Diffusion coefficient of an exclusion process whose hops depend on four neighbours

Each site of an infinite chain is empty (0) or holds a particle (1). Strings of adjacent sites change at these rates:
001000 ⇌ 000100: 1 both ways
001001 ⇌ 000101: 1 both ways
001010 ⇌ 000110: 1 both ways
001011 ⇌ 000111: 5 both ways
011000 ⇌ 010100: 1 both ways
011001 ⇌ 010101: 1 both ways
011010 ⇌ 010110: 3 both ways
011011 ⇌ 010111: 3 both ways
101000 ⇌ 100100: 1 both ways
101001 ⇌ 100101: 1 both ways
101010 ⇌ 100110: 1 both ways
101011 ⇌ 100111: 5 both ways
111000 ⇌ 110100: 5 both ways
111001 ⇌ 110101: 5 both ways
111010 ⇌ 110110: 3 both ways
111011 ⇌ 110111: 5 both ways
In equilibrium the sites are independent, and 0, 1 have probabilities 3/4, 1/4. Particles are conserved, so there is no gap: if nothing else is conserved, hydrodynamics predicts that a wave of small wave number k relaxes at the rate Dk². Bound the Green–Kubo coefficient D.

Bounds are rounded outwards (lower ones down, upper ones up). Percentages come from the printed bounds, and the one after “at least” is rounded down.

The density is 1/4, and the particle number's variance per site is χ = 3/16. By the Varadhan–Spohn formula, Dχ is the infimum of ΣPc(d + δG)². The sum is over the forward moves, of probability P, rate c and particle displacement d, and δG is the change in any weighted count G of local patterns. G = 0 gives Dχ ≤ (243/4096) + (81/4096) + (81/4096) + (27/4096)(5) + (81/4096) + (27/4096) + (27/4096)(3) + (9/4096)(3) + (81/4096) + (27/4096) + (27/4096) + (9/4096)(5) + (27/4096)(5) + (9/4096)(5) + (9/4096)(3) + (3/4096)(5) = 579/2048, so D ≤ 193/128.

Upper bounds. Let N count a pattern, with * for any site. Scaling one count optimally removes b²/A, where b = ΣPc·d·δG and A = ΣPc·δG². For G = N(1*11) − N(11*1), the flux Pc, in units of 1/32768, splits by (d, δG) as (1, −1): 3105, (1, 0): 4728, (1, 1): 1053, (1, 2): 378. The distinct gains from a pattern of up to 5 sites that contains no 0, alone or less its mirror image:
G | b | A | D ≤
N(1*11) | −81/4096 | 0.08295 | 1.483
N(1**11) | −189/32768 | 0.07567 | 1.506
N(1*111) | −351/32768 | 0.03104 | 1.489
N(1*11) − N(11*1) | −81/2048 | 0.1730 | 1.460
N(1**11) − N(11**1) | −189/16384 | 0.1015 | 1.501
N(1*111) − N(111*1) | −351/16384 | 0.05665 | 1.465
Together, N(1*11) − N(11*1) and N(1*111) − N(111*1) have A = [[2835/16384,2997/65536], [2997/65536,7425/131072]] and b = (−81/2048, −351/16384). The weights −A⁻¹b = (0.164, 0.246) remove b·A⁻¹b, and give D ≤ 1.446.

Lower bounds. Take other reversible rates a, of either sign, on the same moves, such that forward minus backward rates in a window equal h(window less its last site) − h(window less its first). Then ΣPa·δG = 0 for every G, and Cauchy–Schwarz gives Dχ ≥ (ΣPad)²/Σ(Pa²/c).
With each rule padded to 6 sites, take a = 1 for 001000→000100, 1 for 001001→000101, 1 for 001010→000110, 3 for 001011→000111, 1 for 011000→010100, 1 for 011001→010101, 3 for 011010→010110, 5 for 011011→010111, 1 for 101000→100100, 1 for 101001→100101, 1 for 101010→100110, 3 for 101011→100111, 3 for 111000→110100, 3 for 111001→110101, 5 for 111010→110110, 7 for 111011→110111. Then h = [**1**] + 2[**111] − 2[*1*11] + 2[*111*] − 2[11*1*] + 2[111**], where brackets test a pattern. So Dχ ≥ (33/128)²/(519/2048), and D ≥ 242/173.

Optimizing over all patterns, or all such rates, within a window:
sites | independent choices of a | D ≥ | D ≤ | seconds
2 | – | – | 1.508 | <0.01
3 | – | – | 1.508 | <0.01
4 | – | – | 1.460 | <0.01
5 | – | – | 1.4448 | 0.01
6 | 4 | 1.400 | 1.4435 | 0.04
7 | – | – | 1.4433 | 0.2
8 | 10 | 1.426 | 1.4431 | 0.8
10 | 32 | 1.4418 | – | 1

So 1.4418 ≤ D ≤ 1.4431, a width of 0.090% of the upper bound. The uncorrelated estimate G = 0 is too high by at least 4.4%. With the same rates at other densities (a on 8 sites, G on 7):
density | bound from G = 0 | D ≥ | D ≤
1/28 | 1.013 | 1.011 | 1.012
1/10 | 1.093 | 1.081 | 1.084
1/2 | 2.625 | 2.350 | 2.428
3/4 | 3.883 | 3.616 | 3.719